Two-electron density-matrix bounds for HBeNH with Be–N at 1.8 Å, (7e, 8o)

The model geometry is linear, with these bond lengths in Å: Be–N 1.49; Be–H1 1.33; N–H2 1.01. From there Be–N is set to 1.8 Å, the pieces moving rigidly. H is the Coulomb Hamiltonian of 7 electrons in the 8 natural orbitals of a ²B₂ CASSCF/STO-3G solution, with 3 inner orbitals (3 a₁) kept full. This finite model is defined by its integrals in double precision, and its lower bounds say nothing about the continuum.

Orbitals (C2v labels; main atomic weights):
1 (a₁): σ(Be–H1); H1 1s 65%, Be 2s 29%
2 (a₁): σ(Be–N); N 2p 45%, N 2s 36%
3 (b₁), 4 (b₂): N 2pπ
5 (b₁): Be 2pπ
6 (a₁): σ*(Be–N, Be–H1); Be 2s 60%, H1 1s 18%
7 (a₁): σ*(Be–H1); Be 2p 81%, H1 1s 14%
8 (b₂): Be 2pπ

The determinant Φ with occupations |22210000⟩ and unpaired spins up lies at −69.2301 hartree. E is H's lowest doublet eigenvalue, in millihartree (mEh) from there, and −E will be called the correlation energy. How closely does each positivity condition bound E, and what does it forbid?

Energy bounds are rounded outwards (lower ones down, upper ones up). The gaps and percentages that follow come from the printed numbers, and are rounded down where marked ≥.

⟨H⟩ is linear in the one- and two-electron density matrices (the moments), so its minimum under conditions that every state obeys is a lower bound, here certified in interval arithmetic. The minimizing moments are called the optimum. With annihilators a, occupations n = a†a and their total N, ⟨B†B⟩ ≥ 0 for any linear combination B of monomials aa (D), a†a† (Q) or a†a (G). For aaa (T1) or a†aa (T2), the three-electron terms cancel in ⟨B†B + BB†⟩ ≥ 0. With S_z = S = 1/2, the sum rules are ⟨X(N↑ − 4)⟩ = ⟨X(N↓ − 3)⟩ = ⟨XS₊⟩ = 0 for X = 1 or a†a. They fix 6 ↑↑, 12 ↑↓ and 3 ↓↓ electron pairs, and 6, 20 and 10 hole pairs. The 876 distinct moments fill blocks of these sizes.
operators | A₁ | A₂ | B₁ | B₂
D, Q, ΔS_z = 0 | 24 | 8 | 16 | 16
D, Q, ΔS_z = ±1 | 8 | 4 | 8 | 8
G, ΔS_z = 0 | 48 | 16 | 32 | 32
G, ΔS_z = ±1 | 24 | 8 | 16 | 16
T1, ΔS_z = ±1/2 | 64 | 48 | 56 | 56
T1, ΔS_z = ±3/2 | 12 | 16 | 14 | 14
T2, ΔS_z = ±1/2 | 224 | 144 | 184 | 184
T2, ΔS_z = ±3/2 | 64 | 48 | 56 | 56

H couples Φ by V = 102 mEh to a function with occupations |22012000⟩ that lies Δ = 843 above it, so those two alone reach about Δ/2 − √(V² + Δ²/4) = −12. Full CI (588 ²B₂ functions) gives a state Ψ with the leading weights |22210000⟩ 0.919, |22012000⟩ 0.014, |22111000⟩ 0.012, |21111100⟩ 0.012, |22101001⟩ 0.0057, |21210100⟩ 0.0049 and occupations 1.970, 1.964, 1.926, 0.991, 0.072, 0.045, 0.017, 0.015. Another doublet has practically the same energy, so an optimum may resemble a mixture of states more than Ψ. Ψ proves E ≤ −71.605 and is numerically exact, so a lower bound's gap to that is its own slack. Among cheaper upper bounds, CISD (78 functions) gives −63.1, CISDT (248 functions) gives −70.07 and CISDTQ (460 functions) gives −71.430, with excitations counted by orbital occupations.

In the ladder, Pauli caps each spin orbital at one electron. An eigenvalue is the least value of a condition's mean square over B with coefficients of norm 1, and the last column has those below −10⁻⁵ of the next two conditions, at each optimum.
conditions | E ≥ | gap | gap over −E | seconds | eigenvalues
D | −3662 | 3590.395 | 5014% | 0.9 | Q −2.5, G −8.9
D+Pauli | −2535 | 2463.395 | 3440% | 1 | Q −1.0, G −4.1
DQ | −954 | 882.395 | 1232% | 1 | G −1.9, T1 −0.50
DG | −96.9 | 25.295 | 35% | 1.4 | Q −0.042, T1 −0.041
DQG | −91.23 | 19.625 | 27% | 1.8 | T1 −0.020, T2 −0.024
DQG+T1 | −82.79 | 11.185 | 16% | 3.0 | T2 −0.011
DQG+T2 | −73.358 | 1.753 | 2.4% | 16 | T1 −0.0012
DQG+T1+T2 | −73.206 | 1.601 | 2.2% | 18 | –

D alone lets orbital 1 [σ(Be–H1)] hold 3.32 electrons, and Pauli closes 31% of the D gap.

The D+Pauli optimum violates Q, for example on orbital 1 [σ(Be–H1)]. For B = a†₁↑a†₁↓, B†B = (1−n₁↑)(1−n₁↓) = 1 − n₁↑ − n₁↓ + n₁↑n₁↓ has the mean 0.013 in Ψ, but −0.917 in that optimum. In all, Q closes 64% of the D+Pauli gap. Imposing this inequality alone gives E ≥ −2164, or 23% of the gain from Q.

The DQ optimum violates G, for example on orbitals 4 [N 2pπ] and 8 [Be 2pπ]. For B = a†₄↑a₈↓, B†B = (1−n₄↑)n₈↓ = n₈↓ − n₄↑n₈↓ has the mean 0.001 in Ψ, but −0.621 in that optimum. In all, G closes 98% of the DQ gap. Imposing this inequality alone gives E ≥ −947, or 0.8% of the gain from G. All of G on these 2 orbitals gives E ≥ −927, or 3.1% of that gain.

The DG optimum violates Q, for example on orbitals 3, 4 [N 2pπ] and 5 [Be 2pπ]. Take B₁ = a†₃↓a†₅↑, B₂ = a†₃↑a†₃↓ and B₃ = a†₄↑a†₄↓.
rounded mean of | Ψ | DG
B₁†B₁ = (1−n₃↓)(1−n₅↑) = 1 − n₃↓ − n₅↑ + n₃↓n₅↑ | 0.017 | 0.475
B₂†B₂ = (1−n₃↑)(1−n₃↓) = 1 − n₃↑ − n₃↓ + n₃↑n₃↓ | 0.019 | 0.029
B₃†B₃ = (1−n₄↑)(1−n₄↓) = 1 − n₄↑ − n₄↓ + n₄↑n₄↓ | 0.011 | −0.001
B₁†B₂ = (1 − n₃↓)a†₃↑a₅↑ | 0.012 | 0.107
B₁†B₃ = a₅↑a₃↓a†₄↑a†₄↓ = a†₄↑a†₄↓a₅↑a₃↓ | 0.002 | 0.037
B₂†B₃ = a₃↓a₃↑a†₄↑a†₄↓ = a†₄↑a†₄↓a₃↓a₃↑ | −0.001 | −0.006
The last column's −0.001 for B₃ is already impossible, and the cross terms make it worse. For B = B₁ − 2B₂ − 3B₃, ⟨B†B⟩ = 0.475 + 4×0.029 − 9×0.001 − 4×0.107 − 6×0.037 − 12×0.006 = −0.140, against 0.120 in Ψ. In all, Q closes 22% of the DG gap. Imposing this 3×3 block alone gives E ≥ −96.4, or 8.8% of the gain from Q. All of Q on these 3 orbitals gives E ≥ −95.9, or 18% of that gain.

The DQG optimum violates T1, for example on orbitals 3, 4 [N 2pπ] and 5 [Be 2pπ]. Take B₁ = a₅↑a₄↓a₃↓ and B₂ = a₄↓a₃↓a₃↑ (braces are anticommutators).
rounded mean of | Ψ | DQG
{B₁†, B₁} = n₃↓n₄↓n₅↑ + (1−n₃↓)(1−n₄↓)(1−n₅↑) = 1 − n₃↓ − n₄↓ − n₅↑ + n₃↓n₄↓ + n₃↓n₅↑ + n₄↓n₅↑ | 0.016 | 0.053
{B₂†, B₂} = n₃↑n₃↓n₄↓ + (1−n₃↑)(1−n₃↓)(1−n₄↓) | 0.022 | 0.006
{B₁†, B₂} = [n₃↓n₄↓ − (1−n₃↓)(1−n₄↓)]a†₅↑a₃↑ = −(1 − n₃↓ − n₄↓)a†₅↑a₃↑ | −0.012 | −0.029
In the last column the cross term's size exceeds the Cauchy–Schwarz limit √(0.053×0.006) = 0.018. For B = B₁ + 2B₂, ⟨B†B + BB†⟩ = 0.053 + 4×0.006 − 4×0.029 = −0.039, against 0.056 in Ψ. In all, T1 closes 43% of the DQG gap. Imposing this 2×2 block alone gives E ≥ −91.06, or 2.0% of the gain from T1. All of T1 on these 3 orbitals gives E ≥ −90.42, or 9.6% of that gain.

The DQG optimum violates T2, for example on orbitals 3, 4 [N 2pπ] and 8 [Be 2pπ]. Take B₁ = a†₄↑a₈↓a₃↓ and B₂ = a†₈↑a₄↓a₃↓.
rounded mean of | Ψ | DQG
{B₁†, B₁} = n₃↓(1−n₄↑)n₈↓ + (1−n₃↓)n₄↑(1−n₈↓) = n₄↑ − n₃↓n₄↑ + n₃↓n₈↓ − n₄↑n₈↓ | 0.031 | 0.458
{B₂†, B₂} = n₃↓n₄↓(1−n₈↑) + (1−n₃↓)(1−n₄↓)n₈↑ | 0.009 | −0.002
{B₁†, B₂} = −[n₃↓ + (1−n₃↓)]a†₈↑a†₈↓a₄↓a₄↑ = −a†₈↑a†₈↓a₄↓a₄↑ | 0.000 | 0.051
The last column's −0.002 for B₂ is already impossible, and the cross term makes it worse. For B = B₁ − 6B₂, ⟨B†B + BB†⟩ = 0.458 − 36×0.002 − 12×0.051 = −0.226, against 0.355 in Ψ. In all, T2 closes 91% of the DQG gap. Imposing this 2×2 block alone gives E ≥ −91.16, or 0.4% of the gain from T2. All of T2 on these 3 orbitals gives E ≥ −91.14, or 0.5% of that gain.

The DQG+T1 optimum violates T2, for example on orbitals 6 [σ*(Be–N, Be–H1)] and 7 [σ*(Be–H1)]. Take B₁ = a†₆↑a₇↓a₆↓ and B₂ = a†₇↑a₇↓a₆↓.
rounded mean of | Ψ | DQG+T1
{B₁†, B₁} = (1−n₆↑)n₆↓n₇↓ + n₆↑(1−n₆↓)(1−n₇↓) = n₆↑ − n₆↑n₆↓ − n₆↑n₇↓ + n₆↓n₇↓ | 0.0124 | 0.0155
{B₂†, B₂} = n₆↓(1−n₇↑)n₇↓ + (1−n₆↓)n₇↑(1−n₇↓) | 0.0020 | 0.0006
{B₁†, B₂} = −[n₆↓n₇↓ − (1−n₆↓)(1−n₇↓)]a†₇↑a₆↑ = (1 − n₆↓ − n₇↓)a†₇↑a₆↑ | −0.0039 | −0.0044
In the last column the cross term's size exceeds the Cauchy–Schwarz limit √(0.0155×0.0006) = 0.0030. For B = B₁ + 3B₂, ⟨B†B + BB†⟩ = 0.0155 + 9×0.0006 − 6×0.0044 = −0.0055, against 0.0070 in Ψ. In all, T2 closes 86% of the DQG+T1 gap. Imposing this 2×2 block alone gains next to nothing. All of T2 on these 2 orbitals gains next to nothing.

The optima's moments, here and above, are uncertified. In this selection, n with no arrow counts both spins, and S is an orbital's spin.
rounded mean of | Ψ | DQG+T1+T2 | DQG+T1 | DQG | DQ
n₁ | 1.970 | 1.966 | 1.944 | 1.943 | 1.176
n₂ | 1.964 | 1.962 | 1.956 | 1.957 | 1.091
n₃ | 1.926 | 1.440 | 1.441 | 1.434 | 0.995
n₄ | 0.991 | 1.426 | 1.425 | 1.416 | 1.006
n₅ | 0.072 | 0.064 | 0.071 | 0.078 | 0.830
n₆ | 0.045 | 0.048 | 0.057 | 0.058 | 0.893
n₇ | 0.017 | 0.018 | 0.019 | 0.019 | 0.189
n₈ | 0.015 | 0.077 | 0.087 | 0.096 | 0.820
a†₅↑a†₅↓a₃↓a₃↑ | −0.115 | −0.059 | −0.065 | −0.075 | −0.472
a†₆↑a†₆↓a₂↓a₂↑ | −0.055 | −0.056 | −0.065 | −0.057 | −0.208
a†₇↑a†₇↓a₁↓a₁↑ | −0.055 | −0.055 | −0.057 | −0.057 | −0.018
S₃·S₅ | −0.010 | −0.006 | −0.007 | −0.008 | 0.099
S₂·S₆ | −0.009 | −0.008 | −0.008 | −0.008 | −0.017

So −73.206 ≤ E ≤ −71.605. CISD provably holds at least 63.1/91.23 ≥ 69.1% of the correlation energy by DQG, and 63.1/73.206 ≥ 86.1% by DQG+T1+T2.